A one-dimensional mixture of two Bose gases and one Fermi gas with contact repulsion

Spinless particles fill an infinite line, with ħ = 1, total density 1 and pair potentials λc δ(x − x′). We bound the ground-state energy per particle, E, at λ = 0.02, 0.2, 0.5 and 2.

Species | Density | Mass | c with A | c with B | c with C
A (boson) | 0.1 | 1 | 5 | 3 | 0
B (boson) | 0.4 | 1.25 | 3 | 8 | 3
C (fermion) | 0.5 | 4 | 0 | 3 | –

Bounds on E and e(γ) are rounded outwards (lower ones down, upper ones up). Gaps come from the printed numbers.

A Lieb–Liniger gas of density n, inverse mass μ and coupling g has the energy density μn³e(γ)/2, with γ = g/(μn). Here e rises from γ at weak coupling to π²/3, and is enclosed from its integral equation, at the unrounded γ. The lowest state of any symmetry is bosonic, so this is a lower bound for any set of species that share μ and g. Split H into such pieces, where the μ's of those that hold a species add to at most its 1/mass, and the g's of those that hold a pair to at most its λc. The pieces' energies add to a lower bound. Like fermions never meet, so their coupling counts as ∞.

λ | Piece | n | μ | g | γ | e(γ) ≥ | Energy
0.02 | AB | 0.5 | 0.5 | 0.06 | 0.240 | 0.1938 | 0.00606
0.02 | BC | 0.9 | 0.022 | 0.06 | 3.03 | 1.359 | 0.01090
0.02 | A | 0.1 | 0.5 | 0.04 | 0.800 | 0.5371 | 0.00013
0.02 | B | 0.4 | 0.278 | 0.04 | 0.360 | 0.2764 | 0.00246
0.02 | C | 0.5 | 0.228 | ∞ | ∞ | 3.289 | 0.04687
So E ≥ 0.0664.
0.2 | AB | 0.5 | 0.42 | 0.6 | 2.86 | 1.313 | 0.0345
0.2 | BC | 0.9 | 0.19 | 0.6 | 3.51 | 1.477 | 0.1023
0.2 | A | 0.1 | 0.58 | 0.4 | 6.90 | 2.030 | 0.0006
0.2 | B | 0.4 | 0.19 | 0.4 | 5.26 | 1.811 | 0.0110
0.2 | C | 0.5 | 0.06 | ∞ | ∞ | 3.289 | 0.0123
So E ≥ 0.160.
0.5 | AB | 0.5 | 0.44 | 1.5 | 6.82 | 2.021 | 0.0556
0.5 | BC | 0.9 | 0.25 | 1.5 | 6.67 | 2.003 | 0.1825
0.5 | A | 0.1 | 0.56 | 1 | 17.9 | 2.667 | 0.0007
0.5 | B | 0.4 | 0.11 | 1 | 22.7 | 2.783 | 0.0098
So E ≥ 0.248.
2 | AB | 0.5 | 0.55 | 6 | 21.8 | 2.764 | 0.0950
2 | BC | 0.9 | 0.25 | 6 | 26.7 | 2.849 | 0.2596
2 | A | 0.1 | 0.45 | 4 | 88.9 | 3.146 | 0.0007
So E ≥ 0.355. Unused coupling: BB 4.

From above, a group of species shares one Lieb–Liniger wavefunction, with μ averaged over its particles and g over its pairs. Groups that overlap are independent, and add the mean field λc n n′ for each two of their species. Separate domains divide the line; n is then the density inside one, and its energy is weighted by its share.

λ | Group | Domain (share) | n | μ | g | γ | e(γ) ≤ | Energy
0.02 | A | 1 (1) | 0.1 | 1 | 0.1 | 1.00 | 0.6393 | 0.00032
0.02 | B | 1 (1) | 0.4 | 0.8 | 0.16 | 0.500 | 0.3660 | 0.00937
0.02 | C | 1 (1) | 0.5 | 0.25 | ∞ | ∞ | 3.290 | 0.05141
Mean field adds 0.01440, so E ≤ 0.0755.
0.2 | A | 1 (1) | 0.1 | 1 | 1 | 10.0 | 2.311 | 0.0012
0.2 | B | 1 (1) | 0.4 | 0.8 | 1.6 | 5.00 | 1.769 | 0.0453
0.2 | C | 1 (1) | 0.5 | 0.25 | ∞ | ∞ | 3.290 | 0.0514
Mean field adds 0.1440, so E ≤ 0.242.
0.5 | A | 1 (0.53) | 10/53 | 1 | 2.5 | 13.3 | 2.498 | 0.0044
0.5 | C | 1 (0.53) | 50/53 | 0.25 | ∞ | ∞ | 3.290 | 0.1830
0.5 | B | 2 (0.47) | 40/47 | 0.8 | 4 | 5.88 | 1.902 | 0.2204
So E ≤ 0.408.
2 | A | 1 (0.48) | 5/24 | 1 | 10 | 48.0 | 3.033 | 0.0066
2 | C | 1 (0.48) | 25/24 | 0.25 | ∞ | ∞ | 3.290 | 0.2231
2 | B | 2 (0.52) | 10/13 | 0.8 | 16 | 26.0 | 2.840 | 0.2689
So E ≤ 0.499.

Method | λ = 0.02 | λ = 0.2 | λ = 0.5 | λ = 2
E ≥, pieces of one species (0.06 s per λ) | 0.0610 | 0.097 | 0.115 | 0.130
E ≥, pieces of up to two species (0.04 s) | 0.0664 | 0.160 | 0.248 | 0.355
E ≥, pieces of up to three species (0.05 s) | 0.0664 | 0.160 | 0.248 | 0.355
E ≤, all independent | 0.0755 | 0.242 | 0.476 | 1.571
E ≤, one group | 0.8965 | 0.897 | 0.897 | 0.897
E ≤, all apart | 0.1558 | 0.399 | 0.547 | 0.714
E ≤, best grouping | 0.0755 | 0.242 | 0.408 | 0.499
best gap/upper bound | 12% | 34% | 39% | 29%